Bounds on the spin states of a ligand-bridged pair of spin-3/2 ions

The cluster has seven orbitals and eight electrons, with model parameters in eV:
- ions A and B: orbitals d₁, d₂ and d₃ at ε = −9; U = 6, J = 1
- ligand L: orbital p at ε = 0; no interaction
Each atom has Σ εᵢnᵢ + U Σ nᵢ↑nᵢ↓, plus Kanamori's (U − 5J/2)nᵢnⱼ − 2J Sᵢ·Sⱼ + J(c†ᵢ↑c†ᵢ↓cⱼ↓cⱼ↑ + h.c.) for each pair of its orbitals. The hopping −t Σσ (c†ᵢσ cⱼσ + h.c.) has t = 1 for A(d₁)–L(p) and B(d₁)–L(p).

E(S) is this finite model's lowest energy with total spin S, measured from −36 eV, the rounded minimum without hopping. Which spin is lowest, and how much of the Hilbert space does a proof need?

Bounds are rounded outwards (lower ones down, upper ones up, after a tiny safety margin that can shift even round values). Differences and percentages come from the printed numbers, and those marked ≤ are rounded up.

Write n(s) for an atom with n electrons and spin s. The atomic multiplets used below are
- A and B: 2(1) at −15; 2(0) at −13; 3(3/2) at −18; 3(1/2) at −15; 4(1) at −13; 4(0) at −11
- L: 0 for any filling

Sort the states of spin S into classes by the multiplet on each atom, merging classes that differ by a symmetry of the bond pattern. If a state's parts have lengths xₖ, then ⟨H⟩ ≥ Σ fₖxₖ² − 2Σ τₖₗxₖxₗ, where fₖ is class k's atomic energy and τₖₗ, for l < k, is the norm of the hopping between two classes. So this comparison matrix's lowest eigenvalue bounds E(S) from below. H also conserves the parity of the electron count in each of {A(d₁), L(p), B(d₁)}, A(d₂), A(d₃), B(d₂) and B(d₃), so each parity sector can have its own matrix, and E(S) is at least the least of their bounds. Numerically a lowest state lies in (even, odd, odd, odd, odd) for S = 0 and 3. There the matrix has nine classes for S = 0 and two classes for S = 3.

class | A L B | f | τ to earlier rows, S = 0 | τ to earlier rows, S = 3 | x² at the bound, S = 0 | true weight
1 | 3(3/2) 2(0) 3(3/2) | 0 | – | – | 0.922 | 0.922
2 | 4(1) 1(1/2) 3(3/2) | 5 | 1.41 to 1 | 1.41 to 1 | 0.075 | 0.075
3 | 3(1/2) 2(0) 3(1/2) | 6 | – | no such state | <10⁻⁵ | <10⁻⁵
4 | 4(1) 1(1/2) 3(1/2) | 8 | 1.41 to 3 | no such state | 0.0001 | 0.0001
5 | 4(1) 2(0) 2(1) | 8 | 1.15 to 2, 0.816 to 4 | no such state | 0.001 | 0.001
6 | 4(0) 1(1/2) 3(1/2) | 10 | 1.41 to 3 | no such state | <10⁻⁵ | <10⁻⁵
7 | 4(1) 0(0) 4(1) | 10 | 1.63 to 2, 1.15 to 4 | no such state | 0.002 | 0.002
8 | 4(0) 2(0) 2(0) | 12 | 1.41 to 6 | no such state | <10⁻⁵ | <10⁻⁵
9 | 4(0) 0(0) 4(0) | 14 | 2.00 to 6 | no such state | <10⁻⁵ | <10⁻⁵

With their entries unrounded, the matrices' lowest eigenvalues are at least −0.40194 and −0.37229. Next, keep all states below a cut in f. Alone they give an upper bound. Keeping their coupling to the rest, whose own block is replaced by floors from its comparison matrix, gives a lower bound. For S = 0 the cuts keep 1, 7, 110 and 337 of 490 states. The last row is a verified diagonalization, and the others took 2.4 s in all.

method | E(0) | E(1) | E(2) | E(3)
classes by charge alone | ≥ −0.7898 | ≥ −0.7934 | ≥ −0.6176 | ≥ −0.3723
classes by multiplet | ≥ −0.4026 | ≥ −0.4557 | ≥ −0.4543 | ≥ −0.3723
classes by multiplet and parity | ≥ −0.4020 | ≥ −0.4291 | ≥ −0.4287 | ≥ −0.3723
cut at 1 eV | [−0.402, 0.001] | [−0.430, 0.001] | [−0.429, 0.001] | [−0.373, 0.001]
cut at 6 eV | [−0.4020, −0.3722] | [−0.4223, −0.3722] | [−0.3877, −0.3722] | [−0.3723, −0.3722]
cut at 10 eV | [−0.4020, −0.3829] | [−0.3971, −0.3812] | [−0.3874, −0.3776] | [−0.3723, −0.3722]
cut at 16 eV | [−0.4020, −0.4019] | [−0.3971, −0.3970] | [−0.3874, −0.3873] | [−0.3723, −0.3722]
all states | [−0.40194, −0.40193] | [−0.39710, −0.39709] | [−0.38731, −0.38730] | [−0.37229, −0.37228]

For S = 0 the multiplet bound in the sector shown misses by at most 0.00001 eV. The ground state is a singlet, and the triplet is 4.83 to 4.85 meV higher. Given its upper bound, the rows down to the cut at 10 eV already exclude the other spins shown. Comparing the bounds by multiplet and parity with each other would wrongly favour S = 1. Successive intervals from S = 0 are in the ratio 1 : 2.02 : 3.10, where a Heisenberg coupling gives 1 : 2 : 3 and pure double exchange gives equal ones.

With every hopping scaled, the bound by multiplet and parity and a numerical eigenvector give these brackets.

factor | E(0) | E(1) | E(2) | E(3) | width/|E(0)|
0.25 | [−0.02502, −0.02501] | [−0.02512, −0.02498] | [−0.02512, −0.02494] | [−0.02488, −0.02487] | ≤0.04%
0.5 | [−0.10016, −0.10015] | [−0.1019, −0.0998] | [−0.1019, −0.0991] | [−0.09808, −0.09807] | ≤0.01%
1.5 | [−0.90579, −0.90573] | [−1.041, −0.886] | [−1.031, −0.845] | [−0.77872, −0.77871] | 0.0066%
2 | [−1.60387, −1.60334] | [−1.990, −1.560] | [−1.924, −1.464] | [−1.27492, −1.27491] | 0.033%